H₄³⁺ as a rectangle: a two-sided bound from Temple's inequality, with the next level bounded by Sturmians

An electron moves around these fixed nuclei, with positions (x, y, z) in bohr:
  1: charge 1 at (1.96, 1.4, 0)
  2: charge 1 at (1.96, −1.4, 0)
  3: charge 1 at (−1.96, 1.4, 0)
  4: charge 1 at (−1.96, −1.4, 0)
E is the ground-state energy. In atomic units, without the constant repulsion between the nuclei, H = −∇²/2 + V, where V is the sum over the nuclei of −(charge)/(distance from the nucleus). Write Δ for ∇².
A variational calculation with many Gaussians gives E ≈ −1.4754 (computed). It guides the search, but the proof does not rely on it. The task is to bound E from both sides, without a basis set. Proved bounds are rounded outwards at each step, and the window comes from the printed bounds.

Let E₁ be the next level among states that are even in x, y and z, as the lowest one is. On these states (H − E)(H − E₁) ≥ 0, as no level lies between. For a trial state with mean ⟨H⟩ < E₁ and variance σ² = ⟨H²⟩ − ⟨H⟩², that gives
  ⟨H⟩ − σ²/(E₁ − ⟨H⟩) ≤ E ≤ ⟨H⟩ (Temple's inequality).
E₁ may be replaced by a proved lower bound that is still above ⟨H⟩, but not by a variational estimate, which is too high. So first bound E₁ from below.

Let T = (k² − ∇²)/2. By the Birman–Schwinger principle, H has as many levels below −k²/2 as −kT⁻¹V has eigenvalues above k. For one nucleus of charge Z, that operator's eigenvalues are Z/n, and its eigenfunctions are the Sturmians of shell n, which are hydrogen-like orbitals that all have the exponent k. Keep the shells n ≤ N on each nucleus, and raise its other eigenvalues to Z/(N + 1). In the inner product ⟨f|T|g⟩, that gives
  −kT⁻¹V ≤ C + F,
where the number C is the sum of Z/(N + 1) over the nuclei, and F is the sum of Z(1/n − 1/(N + 1)) times the projection on each shell that is kept. F has finite rank, so its eigenvalues are those of a small matrix of the Sturmians' overlaps. These are polynomials times exponentials, such as (1 + kR) exp(−kR) for two 1s Sturmians a distance R apart. If C plus F's second largest eigenvalue on these states is at most k, then E₁ ≥ −k²/2. Here are the smallest such k, rounded up, as shells are added:
  N | size of the matrix | C | k | F's two largest eigenvalues | −k²/2, rounded down
  1 | 1 | 2.000 | 2.01 | 0.514 and no other | −2.03
  2 | 4 | 1.333 | 1.6 | 0.742, 0.266 | −1.28
  3 | 10 | 1.000 | 1.45 | 0.967, 0.444 | −1.06
At k = 1.45, the condition was verified in interval arithmetic, which proves E₁ ≥ −1.06.

Terms that are alike share a coefficient, and are written as sums:
  Σ is over all the nuclei
  Σ_K is over the pairs (1, 2) and (3, 4), 2.8 apart
  Σ_L is over the pairs (1, 3) and (2, 4), 3.9 apart
  Σ_M is over the pairs (1, 4) and (2, 3), 4.8 apart
Inside a sum, a is the electron's distance from the first nucleus and b from the second. So |∇a| = 1 and Δa = 2/a, and c = ∇a·∇b is the cosine of the angle between the directions to the two nuclei. Also r² = x² + y² + z².

Now take ψ = P, with P a combination of Slater-like functions, so that Hψ = VP − ΔP/2. The variance is the mean square of Hψ/ψ − ⟨H⟩, the deviation of the local energy. The tables of regions show where that is large, but do not steer the search. Each round scans a fixed list of functions, with exponents and constants sized from the variational calculation, skipping any that are nearly combinations of those in use. Of the candidates that do not raise ⟨H⟩ too far, it keeps the one that gives the least σ². The others shown are sampled afterwards, favouring a low σ² or ⟨H⟩ but leaving out near-ties with the one kept. These rounds are only computed, and the last state is then treated rigorously.

Using the computed E, draw an exponent at random near 0.9√(−2E), and round it. Start with equal orbitals on all the nuclei, P = Σ(exp(−1.6a)).
Then ⟨H⟩ ≈ −1.287 and σ² ≈ 0.81. Temple's correction is about 0.81/0.23 ≈ 3.5.

Round 1. The variance comes from these regions:
  region | probability | share of σ² | mean deviation there
  within 1 of a nucleus | 57% | 86% | 0.4
  elsewhere | 43% | 14% | −0.5
Some of the candidates have these Laplacians:
  f = Σ_M((a + b) exp(−0.8a − 0.8b)), Δf = Σ_M((2/a − 1.6(a + b)/a + 2/b − 1.6(a + b)/b − 3.2(1 + c) + 1.28(1 + c)(a + b)) exp(−0.8a − 0.8b)).
  f = Σ_M(exp(−1.28a − 0.32b) + exp(−0.32a − 1.28b)), Δf = Σ_M((−2.56/a − 0.64/b + 0.1024(17 + 8c)) exp(−1.28a − 0.32b) + (−0.64/a − 2.56/b + 0.1024(17 + 8c)) exp(−0.32a − 1.28b)).
  f = exp(−1.6√(5 + r²)), Δf = (2.56r²/(5 + r²) + 1.6r²/((5 + r²)√(5 + r²)) − 4.8/√(5 + r²)) exp(−1.6√(5 + r²)).
  f = Σ_K((a + b) exp(−0.8a − 0.8b)), Δf = Σ_K((2/a − 1.6(a + b)/a + 2/b − 1.6(a + b)/b − 3.2(1 + c) + 1.28(1 + c)(a + b)) exp(−0.8a − 0.8b)).
With the coefficients that minimize σ² for each of the 85 candidates, the results include:
  function | its coefficient | ⟨H⟩ | σ²
  Σ_M((a + b) exp(−0.8a − 0.8b)) | 5.6 | −1.454 | 0.0190
  Σ_M(exp(−1.28a − 0.32b) + exp(−0.32a − 1.28b)) | −13 | −1.462 | 0.0236
  exp(−1.6√(5 + r²)) | 50 | −1.379 | 0.111
  Σ_K((a + b) exp(−0.8a − 0.8b)) | 2.8 | −1.455 | 0.0163
Keep Σ_K((a + b) exp(−0.8a − 0.8b)). Rounded, P = Σ(exp(−1.6a)) + 3 Σ_K((a + b) exp(−0.8a − 0.8b)).
Then ⟨H⟩ ≈ −1.454 and σ² ≈ 0.017. Temple's correction is about 0.017/0.39 ≈ 0.044.

Round 2. The variance comes from these regions:
  region | probability | share of σ² | mean deviation there
  within 1 of a nucleus | 30% | 16% | −0.06
  in between | 68% | 82% | 0.02
  over 3 from every nucleus | 2% | 2% | 0.09
Some of the candidates have these Laplacians:
  f = z² exp(−3√(2 + r²)), Δf = (2 + 9r²z²/(2 + r²) + 3r²z²/((2 + r²)√(2 + r²)) − 21z²/√(2 + r²)) exp(−3√(2 + r²)).
  f = Σ_K((a² − b²) exp(−3a) + (b² − a²) exp(−3b)), Δf = Σ_K((−18a + 6b²/a + 9a² − 9b² + 12bc) exp(−3a) + (6a²/b − 18b − 9a² + 12ac + 9b²) exp(−3b)).
  f = Σ_L((a² − b²) exp(−4a) + (b² − a²) exp(−4b)), Δf = Σ_L((−24a + 8b²/a + 16a² − 16b² + 16bc) exp(−4a) + (8a²/b − 24b − 16a² + 16ac + 16b²) exp(−4b)).
With the coefficients that minimize σ² for each of the 84 candidates, the results include:
  function | its coefficient | ⟨H⟩ | σ²
  z² exp(−3√(2 + r²)) | no gain (meaning under about 1%)
  Σ_K((a² − b²) exp(−3a) + (b² − a²) exp(−3b)) | 0.018 | −1.4559 | 0.0134
  Σ_M((a + b) exp(−0.8a − 0.8b)) | 2.6 | −1.4708 | 0.00641
  Σ_L((a² − b²) exp(−4a) + (b² − a²) exp(−4b)) | 0.0055 | −1.4559 | 0.0142
  Σ_M(exp(−1.28a − 0.32b) + exp(−0.32a − 1.28b)) | 130 | −1.4725 | 0.00416
Keep Σ_M(exp(−1.28a − 0.32b) + exp(−0.32a − 1.28b)). Rounded, P = Σ(exp(−1.6a)) + 34 Σ_K((a + b) exp(−0.8a − 0.8b)) + 130 Σ_M(exp(−1.28a − 0.32b) + exp(−0.32a − 1.28b)).
Then ⟨H⟩ ≈ −1.473 and σ² ≈ 0.0042. Temple's correction is about 0.0042/0.41 ≈ 0.010.

Round 3. The variance comes from these regions:
  region | probability | share of σ² | mean deviation there
  within 1 of a nucleus | 30% | 45% | 0.01
  in between | 69% | 53% | within ±0.005
  over 3 from every nucleus | 1% | 2% | 0.02
Some of the candidates have these Laplacians:
  f = Σ_L(ab exp(−2a − 2b)), Δf = Σ_L((2a/b + 2b/a − 8a − 8b + 2c + 8ab − 4ac − 4bc + 8abc) exp(−2a − 2b)).
  f = x² exp(−3√(2 + r²)), Δf = (2 + 9r²x²/(2 + r²) + 3r²x²/((2 + r²)√(2 + r²)) − 21x²/√(2 + r²)) exp(−3√(2 + r²)).
With the coefficients that minimize σ² for each of the 83 candidates, the results include:
  function | its coefficient | ⟨H⟩ | σ²
  Σ_L(ab exp(−2a − 2b)) | 200 | −1.47284 | 0.00358
  x² exp(−3√(2 + r²)) | −72 | −1.47261 | 0.00409
  Σ_M(exp(−1.6b)/(5 + a) + exp(−1.6a)/(5 + b)) | −12 | −1.47470 | 0.00123
  Σ_M(exp(−1.6b)/(2 + a) + exp(−1.6a)/(2 + b)) | −8.8 | −1.47473 | 0.00119
Keep Σ_M(exp(−1.6b)/(2 + a) + exp(−1.6a)/(2 + b)). Rounded, P = Σ(exp(−1.6a)) + 0.4 Σ_K((a + b) exp(−0.8a − 0.8b)) + 4.7 Σ_M(exp(−1.28a − 0.32b) + exp(−0.32a − 1.28b)) − 8.8 Σ_M(exp(−1.6b)/(2 + a) + exp(−1.6a)/(2 + b)).
Then ⟨H⟩ ≈ −1.4747 and σ² ≈ 0.0012. Temple's correction is about 0.0012/0.41 ≈ 0.0029.

Round 4. The variance comes from these regions:
  region | probability | share of σ² | mean deviation there
  within 1 of a nucleus | 31% | 39% | 0.016
  in between | 68% | 59% | −0.007
  over 3 from every nucleus | 1% | 2% | 0.003
Some of the candidates have these Laplacians:
  f = Σ_L((a − b) exp(−1.6a) + (b − a) exp(−1.6b)), Δf = Σ_L((2/a − 2/b − 6.4 + 3.2b/a + 2.56a − 2.56b + 3.2c) exp(−1.6a) + (−2/a + 2/b − 6.4 + 3.2a/b − 2.56a + 2.56b + 3.2c) exp(−1.6b)).
  f = Σ_K(exp(−1.5a − 1.5b)), Δf = Σ_K((−3/a − 3/b + 4.5 + 4.5c) exp(−1.5a − 1.5b)).
  f = Σ_K(exp(−0.8a − 1.6b) + exp(−1.6a − 0.8b)), Δf = Σ_K((−1.6/a − 3.2/b + 3.2 + 2.56c) exp(−0.8a − 1.6b) + (−3.2/a − 1.6/b + 3.2 + 2.56c) exp(−1.6a − 0.8b)).
  f = y² exp(−3√(5 + r²)), Δf = (2 + 9r²y²/(5 + r²) + 3r²y²/((5 + r²)√(5 + r²)) − 21y²/√(5 + r²)) exp(−3√(5 + r²)).
  f = Σ_L(exp(−1.5a − 1.5b)), Δf = Σ_L((−3/a − 3/b + 4.5 + 4.5c) exp(−1.5a − 1.5b)).
  f = Σ_L((a − b)² exp(−0.8a − 0.8b)), Δf = Σ_L((4(a − b)/a − 1.6(a − b)²/a − 4(a − b)/b − 1.6(a − b)²/b + 4(1 − c) + 1.28(1 + c)(a − b)²) exp(−0.8a − 0.8b)).
With the coefficients that minimize σ² for each of the 81 candidates, the results include:
  function | its coefficient | ⟨H⟩ | σ²
  Σ_L((a − b) exp(−1.6a) + (b − a) exp(−1.6b)) | −0.069 | −1.47495 | 7.98×10⁻⁴
  Σ_K(exp(−1.5a − 1.5b)) | 1.5 | −1.47488 | 6.20×10⁻⁴
  Σ_K(exp(−0.8a − 1.6b) + exp(−1.6a − 0.8b)) | 0.40 | −1.47487 | 6.46×10⁻⁴
  y² exp(−3√(5 + r²)) | 9.0 | −1.47475 | 0.00114
  Σ_L(exp(−1.6b)/(2 + a) + exp(−1.6a)/(2 + b)) | −1.3 | −1.47477 | 0.00105
  Σ_L(exp(−1.5a − 1.5b)) | no gain
  Σ_L((a − b)² exp(−0.8a − 0.8b)) | −0.15 | −1.47507 | 6.40×10⁻⁴
Keep Σ_K(exp(−1.5a − 1.5b)). Rounded, P = Σ(exp(−1.6a)) + 0.28 Σ_K((a + b) exp(−0.8a − 0.8b)) + 4.1 Σ_M(exp(−1.28a − 0.32b) + exp(−0.32a − 1.28b)) − 8.85 Σ_M(exp(−1.6b)/(2 + a) + exp(−1.6a)/(2 + b)) + 1.5 Σ_K(exp(−1.5a − 1.5b)).
Then ⟨H⟩ ≈ −1.4749 and σ² ≈ 6.2×10⁻⁴. Temple's correction is about 6.2×10⁻⁴/0.41 ≈ 0.0015.

Round 5. The variance comes from these regions:
  region | probability | share of σ² | mean deviation there
  within 1 of a nucleus | 31% | 36% | 0.019
  in between | 68% | 61% | −0.009
  over 3 from every nucleus | 1% | 3% | 0.001
Some of the candidates have these Laplacians:
  f = Σ(a exp(−1.6a)), Δf = Σ((2/a − 6.4 + 2.56a) exp(−1.6a)).
  f = Σ(exp(−1.6a)/(5 + a)), Δf = Σ((−3.2/(a(5 + a)) + 2.56/(5 + a) − 2/(a(5 + a)²) + 3.2/(5 + a)² + 2/(5 + a)³) exp(−1.6a)).
With the coefficients that minimize σ² for each of the 80 candidates, the results include:
  function | its coefficient | ⟨H⟩ | σ²
  Σ_K(exp(−0.8a − 1.6b) + exp(−1.6a − 0.8b)) | no gain
  Σ(a exp(−1.6a)) | −0.060 | −1.47525 | 2.25×10⁻⁴
  Σ_M((a + b) exp(−0.8a − 0.8b)) | 0.29 | −1.47525 | 2.35×10⁻⁴
  Σ(exp(−1.6a)/(5 + a)) | 1.9 | −1.47529 | 2.09×10⁻⁴
Keep Σ(exp(−1.6a)/(5 + a)). Rounded, P = Σ(exp(−1.6a)) + 0.27 Σ_K((a + b) exp(−0.8a − 0.8b)) + 5.4 Σ_M(exp(−1.28a − 0.32b) + exp(−0.32a − 1.28b)) − 12.9 Σ_M(exp(−1.6b)/(2 + a) + exp(−1.6a)/(2 + b)) + 2 Σ_K(exp(−1.5a − 1.5b)) + 1.87 Σ(exp(−1.6a)/(5 + a)).
Then ⟨H⟩ ≈ −1.47528 and σ² ≈ 2.1×10⁻⁴. Temple's correction is about 2.1×10⁻⁴/0.42 ≈ 5.0×10⁻⁴.

Round 6. The variance comes from these regions:
  region | probability | share of σ² | mean deviation there
  within 1 of a nucleus | 30% | 22% | 0.002
  in between | 69% | 73% | −0.001
  over 3 from every nucleus | 1% | 5% | 0.006
Some of the candidates have these Laplacians:
  f = exp(−1.6√(2 + r²)), Δf = (2.56r²/(2 + r²) + 1.6r²/((2 + r²)√(2 + r²)) − 4.8/√(2 + r²)) exp(−1.6√(2 + r²)).
  f = Σ_M(b exp(−1.6a) + a exp(−1.6b)), Δf = Σ_M((2/b − 3.2b/a + 2.56b − 3.2c) exp(−1.6a) + (2/a − 3.2a/b + 2.56a − 3.2c) exp(−1.6b)).
  f = Σ_L((a + b) exp(−0.8a − 0.8b)), Δf = Σ_L((2/a − 1.6(a + b)/a + 2/b − 1.6(a + b)/b − 3.2(1 + c) + 1.28(1 + c)(a + b)) exp(−0.8a − 0.8b)).
  f = y² exp(−1.6√(5 + r²))/(5 + r²), Δf = (2/(5 + r²) − 11.2y²/((5 + r²)√(5 + r²)) − 14y²/(5 + r²)² + 2.56r²y²/(5 + r²)² + 8r²y²/((5 + r²)²√(5 + r²)) + 8r²y²/(5 + r²)³) exp(−1.6√(5 + r²)).
With the coefficients that minimize σ² for each of the 77 candidates, the results include:
  function | its coefficient | ⟨H⟩ | σ²
  Σ_M((a + b) exp(−0.8a − 0.8b)) | 0.10 | −1.475282 | 2.01×10⁻⁴
  exp(−1.6√(2 + r²)) | −0.062 | −1.475300 | 2.01×10⁻⁴
  Σ_M(b exp(−1.6a) + a exp(−1.6b)) | −0.038 | −1.475321 | 1.71×10⁻⁴
  Σ_L((a + b) exp(−0.8a − 0.8b)) | 0.11 | −1.475323 | 1.42×10⁻⁴
  y² exp(−1.6√(5 + r²))/(5 + r²) | 1.6 | −1.475323 | 1.56×10⁻⁴
Keep Σ_L((a + b) exp(−0.8a − 0.8b)). Rounded, P = Σ(exp(−1.6a)) + 0.31 Σ_K((a + b) exp(−0.8a − 0.8b)) + 5 Σ_M(exp(−1.28a − 0.32b) + exp(−0.32a − 1.28b)) − 11.54 Σ_M(exp(−1.6b)/(2 + a) + exp(−1.6a)/(2 + b)) + 2 Σ_K(exp(−1.5a − 1.5b)) + 1.37 Σ(exp(−1.6a)/(5 + a)) + 0.114 Σ_L((a + b) exp(−0.8a − 0.8b)).
Then ⟨H⟩ ≈ −1.47533 and σ² ≈ 1.5×10⁻⁴. Temple's correction is about 1.5×10⁻⁴/0.42 ≈ 3.6×10⁻⁴.
One more round finds a smaller σ², but it is below the search's preset floor on σ², so that state is not kept, and the search stops.

For the last state kept, integration with interval arithmetic on boxes, with separate bounds at the nuclei and far away, gives −1.475354 ≤ ⟨H⟩ ≤ −1.475297 and σ² ≤ 1.47×10⁻⁴. Temple's correction is at most 1.47×10⁻⁴/0.415 ≤ 3.55×10⁻⁴, which proves −1.475709 ≤ E ≤ −1.475297, a window of 4.1×10⁻⁴.